Freezing one spin at a time: a lower bound for a 12-site piece of the triangular lattice in the Hubbard model

The sites, with one orbital each, lie on a triangular grid:

   1
 2   3   4   5
       6   7
 8   9  10  11
  12

The 19 nearest-neighbour bonds are 1–2–3–4–5, 6–7, 8–9–10–11, 1–3, 3–6, 4–6, 4–7, 5–7, 6–9, 6–10, 7–10, 7–11, 8–12 and 9–12. The Hamiltonian is H = −t Σ hᵢⱼ + Σ εᵢnᵢ + U Σ nᵢ↑nᵢ↓, where hᵢⱼ = Σσ (c†ᵢσ cⱼσ + h.c.) hops along a bond. Here t = 1 and U = 6, so energies are in units of t. The site energy εᵢ is −2 on site 7, and 0 elsewhere.

We bound E₀, the lowest energy of this finite lattice model with 10 electrons, from below using only 12×12 matrices.

Bounds are rounded outwards (lower ones down, upper ones up), unless marked “about”. Gaps and percentages come from the printed numbers.

The one-electron levels are −4.3460, −2.2143 (twice), −1, −0.5933, 0.5392 (twice), 1 (twice), 1.6751 (twice) and 1.9392, so 10 free electrons close a shell below a gap of 1.1325. Minimizing the one-body part and the interaction separately gives about −20.74. From above, the best determinant found, which breaks spin symmetry with |n↑ − n↓| up to 0.85, gives −10.398 and a Lanczos vector of spin 0 over 627,264 determinants gives E₀ ≤ −12.829, a correlation energy of 2.431.

Every multiplet has a state with five electrons of each spin. Write H = H↑ + H↓, where H↑ has the up spins' one-body terms and half of the interaction. The down electrons don't move in H↑ (a Falicov–Kimball model), so its minimum is found by freezing them on five sites, raising those by 3, and filling the lowest five levels. H↓ has the same minimum. There are 792 patterns, in 221 symmetry classes, and all were bounded in interval arithmetic in <0.01 s. These are the lowest eight and the highest two. A bond is cut if just one of its ends holds a frozen electron.

frozen on | equivalent patterns | bonds cut | moving electrons there | energy ≥
{1, 5, 6, 8, 11} | 4 | 13 | 0.45 | −7.4144
{1, 4, 5, 8, 11} | 8 | 10 | 0.45 | −7.3120
{1, 3, 5, 8, 11} | 8 | 10 | 0.50 | −7.3085
{1, 2, 4, 5, 8} | 4 | 8 | 0.44 | −7.2180
{3, 5, 6, 8, 11} | 4 | 13 | 0.52 | −7.1781
{1, 4, 5, 8, 10} | 8 | 12 | 0.47 | −7.1637
{1, 3, 5, 9, 11} | 4 | 12 | 0.56 | −7.1382
{1, 4, 5, 9, 11} | 4 | 12 | 0.52 | −7.1339
{4, 5, 6, 7, 9} | 2 | 8 | 1.09 | −5.2021
{1, 2, 3, 7, 11} | 2 | 7 | 0.61 | −5.1828

With {1, 5, 6, 8, 11} frozen, the filled levels are −3.785, −1.778, −1.676, −0.303 and 0.127, and the next is 1.289. No pattern cuts more than its 13 bonds. Before rounding, the filled levels add up to the table's first energy, so E₀ ≥ 2×(−7.4144) = −14.8288. That closes 75% of the distance from −20.74 to the upper bound and leaves 82% of the correlation energy.

Nothing yet makes the frozen and the moving electrons share one density, as the two spins do at Sᶻ = 0 in any multiplet. Adding Σ wᵢ(nᵢ↑ − nᵢ↓) to H↑ and subtracting it from H↓ leaves H unchanged, and keeps the halves mirror images. A moving electron now pays wᵢ and a frozen one −wᵢ. The table gives mean densities per spin and site for the pattern above, each rounded on its own, and tuned values of w, with w₁ = 0.

equivalent sites | frozen | moving | trial state | w
1, 2, 8, 12 | 1/2 | 0.39 | 0.42 | 0
3, 9 | 0 | 0.51 | 0.37 | 0.11
4, 10 | 0 | 0.64 | 0.40 | 0.05
5, 11 | 1 | 0.06 | 0.43 | −0.03
6 | 1 | 0.14 | 0.41 | 0.04
7 | 0 | 0.87 | 0.51 | 0.58

lowest patterns now | bonds cut | filled levels' sum ≥ | Σw over the pattern | energy ≥
{1, 3, 5, 8, 11} | 10 | −6.6709 | 0.05 | −6.7209
{1, 5, 6, 8, 11} | 13 | −6.7404 | −0.02 | −6.7204
{1, 3, 7, 8, 9} | 13 | −5.9146 | 0.8 | −6.7146
{3, 4, 7, 9, 10} | 13 | −5.8136 | 0.9 | −6.7136
{1, 4, 7, 8, 10} | 13 | −6.0262 | 0.68 | −6.7062
{3, 4, 7, 8, 10} | 13 | −5.9161 | 0.79 | −6.7061

So E₀ ≥ 2×(−6.7209) = −13.4418, and the gap shrinks by 69%, to 25% of the correlation energy. For other U and electron numbers N the same steps give:

U | N | a lowest pattern at w = 0 | bonds cut | E₀ ≥ | with tuned w | E₀ ≤ (determinant)
−4 | 10 | {1, 4, 7, 8, 10} | 13 | −33.055 | −32.657 | −30.493
0.5 | 10 | {1, 3, 5, 8, 11} | 10 | −19.857 | −19.719 | −19.654
2 | 10 | {1, 3, 5, 8, 11} | 10 | −17.741 | −17.198 | −16.442
4 | 10 | {1, 5, 6, 8, 11} | 13 | −15.940 | −14.938 | −12.602
8 | 10 | {1, 5, 6, 8, 11} | 13 | −14.070 | −12.407 | −9.113
16 | 10 | {1, 5, 6, 8, 11} | 13 | −12.497 | −10.381 | −7.022
6 | 4 | {1, 2} | 2 | −13.101 | −12.191 | −11.415
6 | 6 | {4, 5, 11} | 6 | −16.347 | −14.814 | −12.615
6 | 8 | {1, 2, 5, 11} | 6 | −16.503 | −15.067 | −12.329
6 | 12 | {1, 3, 5, 8, 9, 10} | 12 | −10.619 | −9.273 | −6.458
6 | 14 | {1, 2, 3, 4, 6, 9, 10} | 7 | −2.786 | −1.326 | 1.738
6 | 16 | {1, 2, 3, 4, 6, 9, 10, 11} | 7 | 8.308 | 9.875 | 11.801